The hyperfine ground state of a donor with 39 nuclei

A spin 1/2, S₁, has H = Σ A S₁·I (model values, MHz) with 1 × ²⁰⁹Bi (I = 9/2, A = 60), 2 × ²⁹Si (I = 1/2, A = 40), 12 × ²⁹Si (I = 1/2, A = 20) and 24 × ²⁹Si (I = 1/2, A = 1). Bound the lowest energy E₀.

Bounds are rounded outwards (lower ones down, upper ones up), term by term in the sums for δ. Errors come from the printed bounds.

E₀ is at least the sum of the minima of H's parts, and for spins a ≤ b a dot product lies between −a(b+1) and ab. Nucleus by nucleus, E₀ ≥ −60×(1/2)×(9/2 + 1) − 2×40×(1/2)×(1/2 + 1) − 12×20×(1/2)×(1/2 + 1) − 24×1×(1/2)×(1/2 + 1) = −423.

Call the groups' total spins S₂ to S₅. A star of bonds has no sign problem, so by Perron–Frobenius the ground state has each at its largest size, K = 9/2 for S₂, 2×1/2 = 1 for S₃, 12×1/2 = 6 for S₄ and 24×1/2 = 12 for S₅. Lieb–Mattis gives its total spin, S = |9/2 + 1 + 6 + 12 − 1/2| = 23. The collinear state gives E₀ ≤ −(1/2)×(60×9/2 + 40×1 + 20×6 + 1×12) = −221, and group by group E₀ ≥ −60×(1/2)×(9/2 + 1) − 40×(1/2)×(1 + 1) − 20×(1/2)×(6 + 1) − 1×(1/2)×(12 + 1) = −281.5.

Slice the couplings into nested layers, each with one coupling to a sum of spins S(…):
  20 S₁·S₂ ≥ −20×(1/2)×(9/2 + 1) = −55
  20 S₁·S(2,3) ≥ −20×(1/2)×(11/2 + 1) = −65
  19 S₁·S(2,3,4) ≥ −19×(1/2)×(23/2 + 1) = −118.75
  S₁·S(2,3,4,5) ≥ −1×(1/2)×(47/2 + 1) = −12.25
So E₀ ≥ −251.

For spin 1/2 and A > 0 the ground state has every group up and the central spin down, mixed with single flip-flops. Its energy is −ΣAK/2 − δ, where the secular equation reads δ = Σ A²K/(2ΣAK + 2δ − A). Here 2ΣAK = 884 and A²K = 60²×9/2 = 16200, 40²×1 = 1600, 20²×6 = 2400, 1²×12 = 12. The right side falls with δ, so upper and lower bounds alternate, starting from half the largest A:
  δ ≤ 30 gives δ ≥ 16200/884 + 1600/904 + 2400/924 + 12/943 ≥ 18.32 + 1.76 + 2.59 + 0.01 = 22.68
  δ ≥ 22.68 gives δ ≤ 16200/869.36 + 1600/889.36 + 2400/909.36 + 12/928.36 ≤ 18.64 + 1.8 + 2.64 + 0.02 = 23.1
  δ ≤ 23.1 gives δ ≥ 16200/870.2 + 1600/890.2 + 2400/910.2 + 12/929.2 ≥ 18.616 + 1.797 + 2.636 + 0.012 = 23.061
  δ ≥ 23.061 gives δ ≤ 16200/870.122 + 1600/890.122 + 2400/910.122 + 12/929.122 ≤ 18.619 + 1.798 + 2.638 + 0.013 = 23.068
So E₀ ≥ −(884/4 + 23.068) = −244.068, and E₀ ≤ −244.061.

From above, couple spins of sizes a and b to c (a ⊗ b → c), step by step. In a coupled state Sᵢ acts as gᵢS(X) (projection theorem), with g = 1 at first. Joining X to Y adds the energy G times the product S(X)·S(Y), where G = Σ A gᵢgⱼ over the bonds between them:
  Align S(2,3,4) to 23/2: g = 2/23 for spin 1, 9/23 for spin 9/2 and 12/23 for spin 6.
  S₁ with S(2,3,4), 1/2 ⊗ 23/2 → 11: product (132 − 0.75 − 143.75)/2 = −6.25, G = 60×(9/23) + 40×(2/23) + 20×(12/23) = 860/23, energy −5375/23; g scales by (0.75 − 6.25)/132 = −1/24 and 25/24.
  S(1,2,3,4) with S₅, 11 ⊗ 12 → 23: product (552 − 132 − 156)/2 = 132, G = 1×(−1/24) = −1/24, energy −5.5.
So E₀ ≤ −5375/23 − 5.5 = −11003/46, with S = 23.

Diagonalizing 5 states certifies −244.0653 ≤ E₀ ≤ −244.0652 MHz. Measured from the upper end, and relative to the 23.0652 that it gains below the collinear state, the errors are 776% for nuclei, 162% for groups, 30% for layers, 0.012% for δ's lower bound on E₀ and 21% for the coupled state. At total Sᶻ = 23, ⟨Sᶻ⟩ ≈ −0.450 for S₁, 4.459 for S₂, 0.996 for S₃, 5.995 for S₄ and 12.000 for S₅.